17 strictly correlated electrons in a dome-shaped cloud with a dome-shaped core

In continuous three-dimensional space, 17 electrons have a density ρ that is the sum of a part ∝ (1 − r²/4)^(3/2) for r < 2, holding 1, and a part ∝ (1 − r²/100) for r < 10, holding 16. Pairs at distance d repel with w = 1/d. V is the least mean repulsion of any plan, a joint distribution of the 17 positions with density ρ.

Bounds on V and on integrals are rounded outwards (lower ones down, upper ones up), and percentages come from the printed numbers unless stated otherwise. The tangent's constant term is rounded down.

For a closed-form bound, project each position stereographically to a unit vector X in four dimensions, with r = 5.3 on the equator. Then 1/d = cc′/|X − X′| for c² = 10.6/(28.09 + r²). By its tangent in |X − X′|² near 1.45², 1/|X − X′| is at least 0.7064 + 0.328 X·X′. The pair sums are squares of Σc and ΣcX less self-terms, and a mean square is at least the squared mean. With ∫ρc ≥ 7.064, ∫ρc² ≤ 3.056 and |∫ρcX| ≥ 0.23, this gives V ≥ ½[0.7064(7.064² − 3.056) + 0.328(0.23² − 3.056)] ≥ 16.0.

Upper bounds. The mean number N(r) within r is 1, 2, … at r = 1.58, 2.98, 3.80, 4.39, 4.89, 5.32, 5.71, 6.08, 6.43, 6.77, 7.10, 7.44, 7.78, 8.14, 8.54, 9.01. Cut ρ into 1700 thin shells of equal weight, deal them into 100 equally likely configurations, optimize each one's angles and rotate it at random. Placing electrons at N(r) = t, 1 + t, 2 + t, … for 0 < t < 1 gives V ≤ 17.3722, the zigzag t, 2 − t, 2 + t, 4 − t, 4 + t, … gives 17.3419, and annealing the deal gives 17.3389 (9 s).

Lower bounds. Suppose w ≥ g = u(r) + u(r′) + Σ_{l≤L} K_l(r, r′) P_l(cos θ) at all radii and mutual angles θ, where each kernel K_l is positive semidefinite. Summed over all pairs and self-pairs, its term is a sum of squared multipole moments, which average at least those of ρ (zero for l > 0). So V ≥ 16∫ρu + ½∬ρρK₀ − ½Σ∫ρK_l(r, r). A semidefinite program finds g in 20 radial splines, and interval arithmetic checks it everywhere, lowering it slightly where needed. Gaps to the best plan are relative to its repulsion:
L | unknowns | V ≥ | gap | time | g at r = r′ = 6.3
0 | 210 | 12.4945 | 28% | 6 s | 0.0794
1 | 420 | 16.1588 | 6.8% | 9 s | 0.1119 + 0.0490 cos θ
2 | 630 | 16.9132 | 2.5% | 8 s | 0.1224 + 0.0656 cos θ + 0.0226 P₂
3 | 840 | 17.2467 | 0.53% | 11 s | 0.1298 + 0.0801 cos θ + 0.0397 P₂ + 0.0150 P₃
4 | 1050 | 17.3136 | 0.15% | 13 s | 0.1328 + 0.0857 cos θ + 0.0475 P₂ + 0.0213 P₃ + 0.0061 P₄
6 | 1470 | 17.3224 | 0.095% | 19 s | 0.1343 + 0.0890 cos θ + 0.0519 P₂ + 0.0254 P₃ + 0.0093 P₄ + 0.0019 P₅
8 | 1890 | 17.3225 | 0.095% | 25 s | 0.1344 + 0.0892 cos θ + 0.0522 P₂ + 0.0256 P₃ + 0.0094 P₄ + 0.0020 P₅ + 0.0001 P₈
Terms of g under 0.00005 in size are left out.

So 17.3225 ≤ V ≤ 17.3389. What follows is uncertified. In the best plan, multipole fluctuations account for 3% of the unrounded gap (l = 1), 5% (l = 2), 12% (l = 3), 4% (l = 4) and 8% (l = 5). The rest is any other l, w − g on the plan's pairs, and discretization.

The bound's derivative approximates the Kantorovich potential v = δV/δρ; a trap −v would balance the repulsion. The last three columns are averages over the best plan, for an electron at r and for the count within r:
r | N(r) | ρ | v − v(9.6) | r² × outward force | distance to nearest neighbour | count's variance
0.79 | 0.20 | 0.088 | 1.51 | 0.06 | 3.4 | 0.2
1.2 | 0.58 | 0.061 | 1.47 | 0.18 | 3.3 | 0.2
3.3 | 2.34 | 0.0085 | 1.11 | 2.04 | 3.8 | 0.5
4.5 | 4.20 | 0.0076 | 0.879 | 3.91 | 4.6 | 0.2
5.3 | 5.95 | 0.0069 | 0.725 | 5.41 | 4.8 | 0.4
5.9 | 7.50 | 0.0062 | 0.610 | 6.63 | 5.3 | 1.1
6.6 | 9.49 | 0.0054 | 0.480 | 7.93 | 5.4 | 0.4
7.1 | 10.99 | 0.0047 | 0.391 | 8.84 | 5.6 | 0.4
7.7 | 12.77 | 0.0039 | 0.288 | 9.83 | 5.9 | 0.6
8.4 | 14.67 | 0.0028 | 0.176 | 10.93 | 6.0 | 1.1
9.2 | 16.33 | 0.0015 | 0.0562 | 11.99 | 6.2 | 0.4
9.6 | 16.82 | 0.00075 | 0 | 12.43 | 6.6 | 0.1

How closely the rounded series for g follow w at r = r′ = 6.3:
θ | w | L = 1 | L = 2 | L = 4 | L = 8
15° | 0.6080 | 0.1592 | 0.2061 | 0.2796 | 0.2956
30° | 0.3066 | 0.1543 | 0.1933 | 0.2438 | 0.2523
45° | 0.2074 | 0.1465 | 0.1744 | 0.1990 | 0.2015
60° | 0.1587 | 0.1364 | 0.1524 | 0.1586 | 0.1587
75° | 0.1304 | 0.1246 | 0.1303 | 0.1295 | 0.1298
90° | 0.1122 | 0.1119 | 0.1111 | 0.1113 | 0.1119
105° | 0.1000 | 0.0992 | 0.0964 | 0.0999 | 0.0999
120° | 0.0916 | 0.0874 | 0.0868 | 0.0916 | 0.0916
150° | 0.0822 | 0.0695 | 0.0797 | 0.0815 | 0.0821
180° | 0.0794 | 0.0629 | 0.0794 | 0.0794 | 0.0793

Each program's dual is a relaxed pair distribution. In any plan 17 + 2⟨Σ_{i<j} P_l(cos θ)⟩ is a mean square, but these distributions need to keep it nonnegative only for l ≤ L:
l | L = 1 | L = 2 | L = 4 | L = 8 | plan
1 | 0.3 | 0.1 | 0.1 | 0.1 | 0.1
2 | −114 | 1.8 | 0.8 | 0.7 | 1.0
3 | 39 | −108 | 3 | 3 | 4
4 | 111 | 111 | 4 | 4 | 3
5 | −11 | 8 | −19 | 0.9 | 3.0
6 | −54 | 82 | 82 | 42 | 46